Weighted cluster bounds for the spinless t–V model on a chain with four-rings and four sites per cell at n = 1/2

Spinless fermions move on an infinite one-dimensional lattice with sites A, B, C and D in each cell. Each cell's bonds, with the far end's cell offset in brackets, are of four types:
  α: A–B, A–D
  β: B–C, C–D
  γ: A–C(1)
  δ: C–C(1)
Coordination numbers are 3 for A, 2 for B and D, and 5 for C.

  H = Σ_bonds [−t T_ij + V q_i q_j],

with T_ij = c†_i c_j + h.c. and q_i = n_i − ½. Here t = 1 and V = 1.5. There are n = 1/2 fermions per site, or 2 per cell, and e is the ground-state energy per site. How well do clusters of 2 to 14 sites bound e from below?

Bounds are rounded outwards (lower ones down, upper ones up). Unless stated otherwise, gaps and percentages come from the printed numbers.

Single bonds. First write H as a sum of two-site operators h.
  α, 2 per cell (1 = A, 2 = B): h = −T_12 + 1.5 q_1 q_2. With N = 0 to 2 fermions the lowest levels are 0.375, −1.375 and 0.375.
  β, 2 per cell (1 = B, 2 = C): the same h as α.
  γ, 1 per cell (1 = A, 2 = C): the same h as α.
  δ, 1 per cell (1 = C, 2 = C): the same h as α.
The minima add, so e ≥ [2 × (−1.375) + 2 × (−1.375) − 1.375 − 1.375]/4 = −2.0625.

Upper bounds come from trial states. Uncorrelated sites, filled at random, have energy 0. A Hartree–Fock state in a doubled cell (densities that differ by up to 0.79 on equivalent sites) gives e ≤ −0.88496. A matrix-product state of bond dimension 16 gives e ≤ −0.88634. A gap is the distance from a lower bound to −0.88634, relative to the energy 0.88634 gained over the uncorrelated sites.

Anderson's clusters. Averaging a ground state over the lattice's symmetries keeps its energy and gives equivalent terms equal means. The equivalent sites are B ~ D. So if a cluster operator h has the same total coefficient, for each type of term, as one cell of H, then 4e = ⟨h⟩, which is at least the lowest level λ of h over all sectors of particle number. Particle–hole symmetry makes a chemical potential unnecessary. A cluster's means refer to the lowest state of h, or to a mixture if there are several. Several clusters (I, II, …) may share h, and then their λ add. In equal sharing, each of them counts once for every symmetric copy that it has per cell. The table gives the lower bound on e when each total is shared equally, and when the shares are optimized. Sites are named by position, so B1 is site B of cell 1.
row | sites | shape | bonds | largest sector | equal weights | optimized | gap | seconds
(a) | A0 B0 C0; A0 C0 C1 | path; path | 1α 1β; 1γ 1δ | 3 | −1.37857 | −1.37857 | 56% | <0.1
(b) | A0 B0 C0 C1 | 4-ring | 1α 1β 1γ 1δ | 6 | −1.12036 | −1.12036 | 26% | <0.1
(c) | A0 B0 C0 D0 C1 | three 4-rings | 2α 2β 1γ 1δ | 10 | −0.95513 | −0.95513 | 7.8% | <0.1
(d) | A0 A1 B1 C1 D1 C2 | three 4-rings, one dangling site | 2α 2β 2γ 1δ | 20 | −0.96037 | −0.94406 | 6.5% | <0.1
(e) | A0 B0 C0 D0 B1 C1 D1 | three 4-rings, two dangling sites | 2α 4β 1γ 1δ | 35 | −0.96227 | −0.93699 | 5.7% | <0.1
(f) | A0 C0 A1 B1 C1 D1 C2 | three 4-rings, two dangling sites | 2α 2β 2γ 2δ | 35 | −0.93261 | −0.92178 | 4.0% | <0.1
(g) | A0 B0 C0 D0 A1 B1 C1 D1 | four 4-rings | 4α 4β 1γ 1δ | 70 | −0.95931 | −0.93221 | 5.2% | 0.1
(h) | A0 B0 C0 A1 B1 C1 D1 C2 | four 4-rings | 3α 3β 2γ 2δ | 70 | −0.96795 | −0.91613 | 3.4% | 0.1
(i) | A0 B0 C0 D0 A1 B1 C1 D1 C2 | six 4-rings | 4α 4β 2γ 2δ | 126 | −0.91885 | −0.89402 | 0.87% | 0.2
(j) | A0 A1 B1 C1 D1 A2 B2 C2 D2 C3 | six 4-rings, one dangling site | 4α 4β 3γ 2δ | 252 | −0.92750 | −0.89302 | 0.75% | 0.5
(k) | A0 B0 C0 D0 A1 B1 C1 D1 A2 B2 C2 D2 | seven 4-rings | 6α 6β 2γ 2δ | 924 | −0.92050 | −0.89272 | 0.72% | 1
(l) | A0 B0 C0 A1 B1 C1 D1 A2 B2 C2 D2 C3 | seven 4-rings | 5α 5β 3γ 3δ | 924 | −0.93767 | −0.89043 | 0.46% | 1
(m) | A0 A1 B1 C1 D1 A2 B2 C2 D2 A3 B3 C3 D3 C4 | nine 4-rings, one dangling site | 6α 6β 4γ 3δ | 3432 | −0.91564 | −0.88821 | 0.21% | 4
With equal weights (d), (e), (g), (h), (j), (k) and (l) each lose to some smaller cluster. Optimized, (i) with 9 sites beats every equal-weight row.

Number the sites as listed, from 1. Row (d) has bonds α 23 25, β 34 45, γ 14 26, δ 46. Its optimized weights round to
  h = −2(T_23 + T_25)/2 − 2(T_34 + T_45)/2 − 0.24 T_14 − 0.76 T_26 − T_46 + 3(q_2 q_3 + q_2 q_5)/2 + 3(q_3 q_4 + q_4 q_5)/2 − 0.05 q_1 q_4 + 1.55 q_2 q_6 + 1.5 q_4 q_6.
With 0, 1, 2, … fermions the lowest levels are about 2.25, −2.02, −3.776, −3.776, −3.776, −2.02, 2.25. The proved minimum gives e ≥ −3.77623/4 ≥ −0.94406.

Row (i) has bonds α 12 14 56 58, β 23 34 67 78, γ 17 59, δ 37 79. In its certificate, h is the sum over rows of the coefficient times the average of the operators.
operators | equal share | mean at equal shares (uncertified) | optimized coefficient, rounded
T_ij on α bonds, total −2:
  T_12, T_14 | 1/2 | 0.41 | −0.94
  T_56, T_58 | 1/2 | 0.41 | −1.06
T_ij on β bonds, total −2:
  T_23, T_34 | 1/2 | 0.41 | −0.57
  T_67, T_78 | 1/2 | 0.29 | −1.43
T_ij on γ bonds, total −1:
  T_17 | 1/2 | 0.23 | −0.68
  T_59 | 1/2 | 0.41 | −0.32
T_ij on δ bonds, total −1:
  T_37 | 1/2 | 0.23 | −0.44
  T_79 | 1/2 | 0.29 | −0.56
q_i q_j on α bonds, total 3:
  q_1 q_2, q_1 q_4 | 1/2 | −0.18 | 1.65
  q_5 q_6, q_5 q_8 | 1/2 | −0.18 | 1.35
q_i q_j on β bonds, total 3:
  q_2 q_3, q_3 q_4 | 1/2 | −0.18 | −0.84
  q_6 q_7, q_7 q_8 | 1/2 | −0.18 | 3.84
q_i q_j on γ bonds, total 1.5:
  q_1 q_7 | 1/2 | −0.15 | 1.95
  q_5 q_9 | 1/2 | −0.18 | −0.45
q_i q_j on δ bonds, total 1.5:
  q_3 q_7 | 1/2 | −0.15 | 1.27
  q_7 q_9 | 1/2 | −0.18 | 0.23
The levels are about 2.25, −2.07, −3.10, −3.567, −3.576, −3.576, −3.567, −3.10, −2.07, 2.25. The proved minimum gives e ≥ −3.57611/4 ≥ −0.89403. A separate certificate, not shown, has less rounded coefficients, and its own minimum over all particle numbers gives −0.89402. Equal weights let ⟨T_59⟩ exceed ⟨T_17⟩ by 0.18, and the optimum brings both to about 0.26.

Reweighting (i) gains 0.02483, or 76% of its gap at equal weights. By the unrounded bounds of separate runs, reweighting only q_i q_j gives 41% of that gain and only T_ij gives 27%.

The gap 0.00768 of (i) splits among the terms of H by the difference of their uncertified means:
term | coefficient per site | mean in the bound | in the best trial state | part of the gap
T_ij on α bonds | −0.5 | 0.46582 | 0.45925 | 0.00329
T_ij on β bonds | −0.5 | 0.30644 | 0.31313 | −0.00335
T_ij on γ bonds | −0.25 | 0.25572 | 0.24852 | 0.00180
T_ij on δ bonds | −0.25 | 0.25223 | 0.20994 | 0.01057
q_i q_j on α bonds | 0.75 | −0.17971 | −0.18575 | −0.00453
q_i q_j on β bonds | 0.75 | −0.17155 | −0.17572 | −0.00313
q_i q_j on γ bonds | 0.375 | −0.14503 | −0.14725 | −0.00083
q_i q_j on δ bonds | 0.375 | −0.16820 | −0.15791 | 0.00386

Result: −0.88821 ≤ e ≤ −0.88634, a gap of 0.21%. The lower bound comes from row (m), by a separate certificate that is not shown.